Building Bazley's bound for ¹Σ⁺, ³Σ⁺ and ³Π in LiHe₂H⁶⁺ (line, R = 0.8 bohr)

Two electrons move in the continuum around fixed nuclei: He(1), He(2), Li and H lie on a line in that order, with spacing R, where R = 0.8. In atomic units Ĥ = h₁ + h₂ + 1/r₁₂, with h = −∇²/2 − 2/r_He(1) − 2/r_He(2) − 3/r_Li − 1/r_H. Energies omit the nuclear repulsion, 3/0.8 + 4/0.8 + 6/0.8 + 2/1.6 + 6/1.6 + 2/2.4 ≈ 22.083. The point group is C∞v, of whose rotations about the z axis only multiples of 45° are used to sort the states. In each of the sectors ¹Σ⁺ (totally symmetric), ³Σ⁺ and ³Π (transforming like x), the levels are E₀ ≤ E₁ ≤ …, with each multiplet counted once. Which configurations carry the lower bound on E₀?

Bounds are rounded outwards (lower ones down, upper ones up). Gaps and percentages come from the printed numbers.

The states of h below −1.65 are counted by the eigenvalues above 1 of its Birman–Schwinger kernel. Expanding that in 2024 Sturmians, with a bound on the rest, shows that eigenvalue number 28 is at most 0.972, so there are only 27: 9×σ + 5×π + 3×δ + φ. Gaussian orbitals |i⟩ approximate those, and 3×π + 5×σ + δ more, marked °, allow for correlation. Bounds on their residuals prove h ≥ Σ eᵢ|i⟩⟨i| − 1.65(1 − P), where P projects on all 40. These are the main ones used below, with their radius about the centre of charge, their mean inverse distance from each kind of centre (which shows where they sit) and their e:

orbital | √⟨r²⟩ | ⟨1/r_He(1)⟩ | ⟨1/r_He(2)⟩ | ⟨1/r_Li⟩ | ⟨1/r_H⟩ | e
1σ | 0.657 | 0.79 | 1.70 | 2.73 | 1.04 | −9.768
2σ | 0.922 | 1.59 | 1.84 | 1.43 | 0.79 | −7.431
3σ | 1.28 | 1.51 | 1.27 | 1.00 | 0.99 | −5.061
1π | 1.14 | 0.74 | 1.06 | 1.06 | 0.71 | −4.782
4σ | 1.6 | 0.75 | 0.79 | 1.22 | 0.91 | −3.968
5σ | 1.7 | 0.68 | 0.97 | 0.75 | 0.85 | −3.513
2π | 1.6 | 0.77 | 0.78 | 0.78 | 0.67 | −3.376
1δ | 1.8 | 0.55 | 0.65 | 0.64 | 0.52 | −2.818
3π | 2.3 | 0.48 | 0.60 | 0.59 | 0.49 | −2.558
7σ | 2.4 | 0.53 | 0.54 | 0.59 | 0.69 | −2.348
8σ | 2.8 | 0.47 | 0.47 | 0.56 | 0.40 | −2.098
6π° | 1.7 | 0.68 | 1.22 | 1.13 | 0.63 | −1.402
11σ° | 1.9 | 0.65 | 1.02 | 1.20 | 1.25 | −1.099
12σ° | 1.8 | 0.97 | 1.22 | 2.02 | 0.72 | −0.671

Without repulsion a configuration has its bare energy, the sum of its e. A state with an electron outside P is only known to lie above −9.768 − 1.65 = −11.418, a ceiling on every bound from these orbitals. Bazley's projection restores part of the repulsion: by Cauchy–Schwarz, 1/r₁₂ is at least the operator that is (Q r₁₂ Q)⁻¹ on a set Q of configurations and 0 elsewhere, so that replacement lowers every level. A bound is set either by an eigenvalue of the matrix inside Q or by something left outside. Q starts from the lowest configuration. Each later step adds the lowest one outside if that holds the bound down, and otherwise the one that gains most at that step. The first few give a certificate: with their bare energies D on a diagonal and a rounded matrix M ≥ Q r₁₂ Q, completing squares in D + M⁻¹ − x leaves as many negative ones as there are eigenvalues below x. That is done with the exact M⁻¹ and shown rounded, without terms under 0.0005, and rounding M and x can leave it a little below the table's row for the same configurations. The conclusions use each table's last row, and not these short certificates.

¹Σ⁺ has 14·15/2 (σ⊗σ) + 8·9/2 (π⊗π) + 4·5/2 (δ⊗δ) + 1·2/2 (φ⊗φ) = 152 configurations. From above, 256 correlated Gaussians give −17.8987, which leaves 1.6373 to recover from bare (1σ)².

added to Q | its bare energy | bound set by | E₀ ≥ | recovered
(1σ)² | −9.768 − 9.768 = −19.536 | Q's matrix | −18.224 | 80.1%
(2σ)² | −7.431 − 7.431 = −14.862 | Q's matrix | −18.191 | 82.1%
1σ 4σ | −9.768 − 3.968 = −13.736 | Q's matrix | −18.166 | 83.7%
1σ 2σ | −9.768 − 7.431 = −17.199 | Q's matrix | −18.147 | 84.8%
1σ 3σ | −9.768 − 5.061 = −14.829 | Q's matrix | −18.134 | 85.6%
1σ 12σ° | −9.768 − 0.671 = −10.439 | Q's matrix | −18.127 | 86.1%
1σ 8σ | −9.768 − 2.098 = −11.866 | Q's matrix | −18.117 | 86.7%
all 152 |  | Q's matrix | −17.998 | 93.9%

For the first three, with x = −18.168:

rows of M | rows of M⁻¹, to four decimals | diagonal of D + M⁻¹ − x
0.763  −0.161  −0.151 | 1.3834  0.2089  0.1452 | 0.0154
−0.161  1.082  −0.023 | 0.2089  0.9561  0.0364 | 4.2621
−0.151  −0.023  1.472 | 0.1452  0.0364  0.6948 | 5.1268

The quadratic form is about 5.127(v₃ + 0.028v₁ + 0.007v₂)² + 4.262(v₂ + 0.049v₁)² + 0.0012v₁². Outside Q nothing is below 1σ 2σ at −17.199, so E₀ ≥ −18.168, against the table's −18.166.

³Σ⁺ has 14·13/2 (σ⊗σ) + 8·7/2 (π⊗π) + 4·3/2 (δ⊗δ) = 125 configurations. From above, 256 correlated Gaussians give −16.3016, which leaves 0.8974 to recover from bare 1σ 2σ.

added to Q | its bare energy | bound set by | E₀ ≥ | recovered
1σ 2σ | −9.768 − 7.431 = −17.199 | Q's matrix | −16.408 | 88.1%
2σ 3σ | −7.431 − 5.061 = −12.492 | Q's matrix | −16.378 | 91.5%
1σ 3σ | −9.768 − 5.061 = −14.829 | Q's matrix | −16.369 | 92.5%
1σ 4σ | −9.768 − 3.968 = −13.736 | Q's matrix | −16.364 | 93.0%
1σ 5σ | −9.768 − 3.513 = −13.281 | Q's matrix | −16.359 | 93.6%
2σ 11σ° | −7.431 − 1.099 = −8.530 | Q's matrix | −16.356 | 93.9%
2σ 7σ | −7.431 − 2.348 = −9.779 | Q's matrix | −16.353 | 94.3%
all 125 |  | Q's matrix | −16.322 | 97.7%

For the first three, with x = −16.37:

rows of M | rows of M⁻¹, to four decimals | diagonal of D + M⁻¹ − x
1.264  −0.292  −0.181 | 0.8396  0.1483  0.0992 | 0.0106
−0.292  1.591  0.093 | 0.1483  0.6572  −0.0246 | 4.5352
−0.181  0.093  1.393 | 0.0992  −0.0246  0.7324 | 2.2734

The quadratic form is about 4.535(v₂ + 0.033v₁ − 0.005v₃)² + 2.273(v₃ + 0.044v₁)² + 0.0014v₁². Outside Q nothing is below 1σ 4σ at −13.736, so E₀ ≥ −16.37, against the table's −16.369.

³Π has 14·8 (σ⊗π) + 8·4 (π⊗δ) + 4·1 (δ⊗φ) = 148 configurations. From above, 256 correlated Gaussians give −13.6560, which leaves 0.8940 to recover from bare 1σ 1π.

added to Q | its bare energy | bound set by | E₀ ≥ | recovered
1σ 1π | −9.768 − 4.782 = −14.550 | Q's matrix | −13.762 | 88.1%
1σ 3π | −9.768 − 2.558 = −12.326 | Q's matrix | −13.744 | 90.2%
1σ 6π° | −9.768 − 1.402 = −11.170 | Q's matrix | −13.730 | 91.7%
2σ 2π | −7.431 − 3.376 = −10.807 | Q's matrix | −13.724 | 92.4%
1π 4σ | −4.782 − 3.968 = −8.750 | Q's matrix | −13.717 | 93.2%
3σ 1π | −5.061 − 4.782 = −9.843 | Q's matrix | −13.714 | 93.5%
1π 1δ | −4.782 − 2.818 = −7.600 | Q's matrix | −13.712 | 93.7%
all 148 |  | Q's matrix | −13.675 | 97.9%

For the first three, with x = −13.732:

rows of M | rows of M⁻¹, to four decimals | diagonal of D + M⁻¹ − x
1.270  −0.289  −0.138 | 0.8336  0.1417  0.1281 | 0.0156
−0.289  2.234  −0.590 | 0.1417  0.5217  0.2112 | 1.9277
−0.138  −0.590  1.550 | 0.1281  0.2112  0.7370 | 3.2990

The quadratic form is about 3.299(v₃ + 0.039v₁ + 0.064v₂)² + 1.914(v₂ + 0.070v₁)² + 0.0013v₁². Outside Q nothing is below 1σ 2π at −13.144, so E₀ ≥ −13.732, against the table's −13.730.

Taking out of the full Q every configuration with an orbital of one symmetry lowers the bounds by:

orbitals | ¹Σ⁺ | ³Σ⁺ | ³Π
σ | 1.538 (to bare (1σ)²) | 0.877 (to bare 1σ 2σ) | 0.875 (to bare 1σ 1π)
π | 0.039 | 0.006 | 0.875 (to bare 1σ 1π)
δ | 0.001 | under 0.001 | 0.010
φ | under 0.001 | unused | under 0.001

The full bounds took 32 s. In the vector that attains each (uncertified), the slack comes from the projected repulsion and from replacing h by e. Those two parts reach from the unrounded bound up to that vector's own true energy, and so need not add up to the gap to the Gaussians' upper bound. That gap is also given relative to the ionization energy (the ion's ground energy, from a separate trial function, less this level's upper bound: −9.762 + 17.898 = 8.136 for ¹Σ⁺, −9.762 + 16.301 = 6.539 for ³Σ⁺, −9.762 + 13.656 = 3.894 for ³Π).

sector | leading weights | true − projected repulsion | ⟨h₁ + h₂⟩ − bare | gap
¹Σ⁺ | (1σ)² 0.976, 1σ 2σ 0.013, (2σ)² 0.0035 | 1.5433 − 1.4483 = 0.0950 | 0.0150 | 0.0993 (1.2%)
³Σ⁺ | 1σ 2σ 0.993, 1σ 3σ 0.0028, 2σ 3σ 0.0016 | 0.8630 − 0.8546 = 0.0084 | 0.0125 | 0.0204 (0.31%)
³Π | 1σ 1π 0.987, 1σ 3π 0.0061, 1σ 2π 0.0028 | 0.8535 − 0.8429 = 0.0106 | 0.0110 | 0.0190 (0.49%)